Weighted cluster bounds for the Hubbard model on the chain at n = 1

Spin-½ electrons move on an infinite one-dimensional lattice. The bonds are j–(j+1). Each site has two bonds.

  H = −Σ_bonds t T_ij + Σ_sites (U/2) q_i²,

with T_ij = Σ_σ (c†_iσ c_jσ + h.c.) and q_i = n_i − 1. Here t = 1 and U = 2. There is n = 1 electron per site, and e is the ground-state energy per site. How well do clusters of 2 to 8 sites, and stars, bound e from below?

Bounds are rounded outwards (lower ones down, upper ones up), and levels are rounded down unless marked “about”; a tiny safety margin can shift even round values. Unless stated otherwise, gaps and percentages come from the printed numbers.

Single bonds. Sharing each site's terms equally among its bonds writes H as a sum of two-site operators h.
  1 per cell: h = −T_12 + 0.5(q_1² + q_2²). Its covalent and even ionic singlets form [[0, −2], [−2, 1]]. With N = 0 to 4 electrons the lowest levels are 1, −0.5, 0.5 − 0.5√17 ≥ −1.5616, −0.5 and 1.
The minima add, so e ≥ −1.5616.

Stars. Give each site its own terms and half of each of its bonds. Its neighbours then enter through a single orbital 2, with hopping ½√(Σt²).
  Σt² = 2 × 1², so h = −√0.5 T_12 + q_1², with lowest levels 1, 0.5 − 0.5√3 ≥ −0.3661, −1, 0.5 − 0.5√3 ≥ −0.3661 and 1 for N = 0 to 4.
So e ≥ −1.0000.

Upper bounds come from trial states. Uncorrelated sites, filled at random so as to minimize just the on-site terms, have energy 0. A Hartree–Fock state in a doubled cell (local spins up to 0.17, hardly any net spin) gives e ≤ −0.7825. Matrix-product states of bond dimension 16, 40 and 100 give e ≤ −0.8403, −0.8438 and −0.8442. A gap is the distance from a lower bound to −0.8442, relative to the energy 0.8442 gained over the uncorrelated sites.

Anderson's clusters. Averaging a ground state over the lattice's symmetries keeps its energy and gives equivalent terms equal means. So if a cluster operator h has the same total coefficient, for each type of term, as one cell of H, then e = ⟨h⟩, which is at least the lowest level λ of h over all sectors of particle number and Sᶻ. Particle–hole symmetry makes a chemical potential unnecessary. A cluster's means refer to the lowest state of h, or to a mixture if there are several. The table gives the lower bound on e when each total is shared equally, and when the shares are optimized.
row | sites | bonds | largest sector | equal weights | optimized | gap | seconds
(a) | 0 1 2 | 2 | 9 | −1.0513 | −1.0001 | 18% | <0.1
(b) | 0 1 2 3 | 3 | 36 | −1.0675 | −0.9809 | 16% | <0.1
(c) | 0 1 2 3 4 | 4 | 100 | −0.9671 | −0.9071 | 7.5% | 0.2
(d) | 0 1 2 3 4 5 | 5 | 400 | −0.9755 | −0.9017 | 6.8% | 0.3
(e) | 0 1 2 3 4 5 6 | 6 | 1225 | −0.9321 | −0.8778 | 4.0% | 1
(f) | 0 1 2 3 4 5 6 7 | 7 | 4900 | −0.9372 | −0.8756 | 3.7% | 10
With equal weights (b), (d) and (f) each lose to some smaller cluster. Optimized, (c) with 5 sites beats every equal-weight row.

Number the sites as listed, from 1. Row (a) has bonds 12 23. Its optimized weights round to
  h = −(T_12 + T_23)/2 + q_2².
With 0, 1, 2, … electrons the lowest levels are about 1.00, −0.37, −1.000, −1.000, −1.000, −0.37, 1.00. The proved minimum gives e ≥ −1.0001.

Row (c) has bonds 12 23 34 45. Its optimized weights round to
  h = −0.31(T_12 + T_45)/2 − 0.69(T_23 + T_34)/2 − 0.01(q_1² + q_5²)/2 + 0.62(q_2² + q_4²)/2 + 0.39 q_3².
The levels are about 1.00, 0.15, −0.51, −0.77, −0.906, −0.907, −0.906, −0.77, −0.51, 0.15, 1.00. The proved minimum gives e ≥ −0.9071.

Row (d) has bonds 12 23 34 45 56. Its optimized weights round to
  h = −0.17(T_12 + T_56)/2 − 0.5(T_23 + T_45)/2 − 0.33 T_34 + 0.03(q_1² + q_6²)/2 + 0.33(q_2² + q_5²)/2 + 0.64(q_3² + q_4²)/2.
The levels are about 1.00, 0.24, −0.35, −0.62, −0.83, −0.870, −0.902, −0.870, −0.83, −0.62, −0.35, 0.24, 1.00. The proved minimum gives e ≥ −0.9017.

Row (e) has bonds 12 23 34 45 56 67. In its certificate, h is the sum over rows of the coefficient times the average of the operators.
operators | equal share | mean at equal shares (uncertified) | optimized coefficient, rounded
T_ij, total −1:
  T_12, T_67 | 1/3 | 1.53 | −0.13
  T_23, T_56 | 1/3 | 1.03 | −0.36
  T_34, T_45 | 1/3 | 1.24 | −0.51
q_i², total 1:
  q_1², q_7² | 2/7 | 0.29 | −0.01
  q_2², q_6² | 2/7 | 0.36 | 0.27
  q_3², q_5² | 2/7 | 0.34 | 0.46
  q_4² | 1/7 | 0.37 | 0.28
The levels are about 1.00, 0.35, −0.18, −0.49, −0.73, −0.83, −0.879, −0.878, −0.879, −0.83, −0.73, −0.49, −0.18, 0.35, 1.00. The proved minimum gives e ≥ −0.8786. A separate certificate, not shown, has less rounded coefficients, and its own minimum over all particle numbers gives −0.8778. Equal weights let ⟨T_12⟩ exceed ⟨T_23⟩ by 0.50, and the optimum brings both to about 1.23.

Reweighting (e) gains 0.0543, or 62% of its gap at equal weights. By the unrounded bounds of separate runs, reweighting only T_ij gives 33% of that gain and only q_i² gives 18%.

The gap 0.0336 of (e) splits among the terms of H by the difference of their uncertified means:
term | coefficient per site | mean in the bound | in the best trial state | part of the gap
T_ij | −1 | 1.2343 | 1.1950 | 0.0393
q_i² | 1 | 0.3565 | 0.3507 | −0.0058
These approximate parts add up to 0.0335.

Result: −0.8756 ≤ e ≤ −0.8442, a gap of 3.7%. The lower bound comes from row (f), by a separate certificate that is not shown. The best mean-field energy found, −0.7825, is too high by 0.0617 to 0.0931.